Frustrating spins 3/2 on a doubly bridged pair of triangles

All 6 sites have spin s = 3/2. H = Σ J Sᵢ·Sⱼ over 8 bonds:
J = 4 on 1–3, 2–3, 4–5, 5–6
J = 1 on 2–5, 3–4
J = x on 1–2, 4–6
As x rises from 0, bound the first point x* at which the ground state's total spin changes.

Bounds are rounded outwards (lower ones down, upper ones up), and the intercepts and slopes of the states' lines are rounded up. Percentages come from the printed bounds.

Write H = A + xB. For x ≤ 0, Lieb–Mattis applies to the sublattices {1,2,4,6} and {3,5}, of spins 4×3/2 = 6 and 2×3/2 = 3, so S = 3. Let E be the lowest energy with S = 3, and F that of the other 9 sectors. Certified diagonalization (<0.1 s) gives, at x = 0:
S | multiplets | energy ≥ | slope ⟨B⟩ ≤
0 | 34 | −44.740 | 4.462
1 | 90 | −46.255 | 4.326
2 | 120 | −48.533 | 4.296
3 | 120 | −51.051 | 4.480
4 | 96 | −41.025 | 4.477
5 | 64 | −29.189 | 4.474
6 | 35 | −14.884 | 4.467
The 3 sectors left out have energy ≥ 1.332.

Split B into solvable pieces:
  S₁·S₂ ≥ −(3/2)×(3/2 + 1) = −3.75; likewise S₄·S₆
So B ≥ −2×3.75 = −7.5. By Weyl, F ≥ −48.533 − 7.5x while E's state at x = 0 gives E ≤ −51.05 + 4.48x, so x* ≥ 2.517/11.98 ≥ 0.210.

E and F are concave, so they lie above their chords and below their states' lines ⟨A⟩ + x⟨B⟩. The spin holds while one of E's lines is under F's chords, and has changed once one of F's lines is under E's chords. A coarse scan first finds the spin changed at x = 3, so start there.
x = 3: E ≥ −37.672 with line −50.928 + 4.42x, and F ≥ −42.537 (S = 1) with line −38.183 − 1.45x.
  −51.05 + 4.48x minus F's chord is −2.517 at 0 and 4.927 at 3, so x* ≥ 3×2.517/7.444 ≥ 1.01.
  −38.183 − 1.45x minus E's chord is 12.868 at 0 and −4.861 at 3, so x* ≤ 3×12.868/17.729 ≤ 2.18.
x = 1.5: E ≥ −44.341 with line −51.036 + 4.465x, and F ≥ −42.948 (S = 2) with line −46.826 + 2.587x.
  [0, 1.5] is safe: at worst, at 1.5, −44.338 < −42.948.
  −51.036 + 4.465x minus F's chord is −1.3905 at 1.5 and 4.896 at 3, so x* ≥ 1.5 + 1.5×1.3905/6.2865 ≥ 1.83.
x = 2.3: E ≥ −40.776 with line −51.004 + 4.448x, and F ≥ −41.594 (S = 1) with line −38.844 − 1.194x.
  −51.004 + 4.448x minus F's chord is −1.384 at 1.5 and 0.8204 at 2.3, so x* ≥ 1.5 + 0.8×1.384/2.2044 ≥ 2.00.
  −38.844 − 1.194x minus E's chord is 3.706 at 1.5 and −0.8142 at 2.3, so x* ≤ 1.5 + 0.8×3.706/4.5202 ≤ 2.16.
x = 2.1: E ≥ −41.666 with line −51.015 + 4.453x, and F ≥ −41.661 (S = 2) with line −45.5 + 1.829x.
  [1.5, 2.1] is safe: at worst, at 2.1, −41.663 < −41.661.
  −51.015 + 4.453x minus F's chord is −0.0027 at 2.1 and 0.8209 at 2.3, so x* ≥ 2.1 + 0.2×0.0027/0.8236 ≥ 2.1006.
  −45.5 + 1.829x minus E's chord is 0.0069 at 2.1 and −0.5173 at 2.3, so x* ≤ 2.1 + 0.2×0.0069/0.5242 ≤ 2.1027.

So 2.1006 ≤ x* ≤ 2.1027. The width is 0.10% of the lower end, and Weyl's bound reached 10% of that end. To first order in x, S = 2 would cross at (−48.533 + 51.051)/(4.48 − 4.296) ≈ 13.7. Classical spins start to cant near 2.00. Further diagonalization finds a ground state with S = 2 at x = 2.11; S = 1 at x = 3; S = 0 at x = 5; S = 1 at x = 10.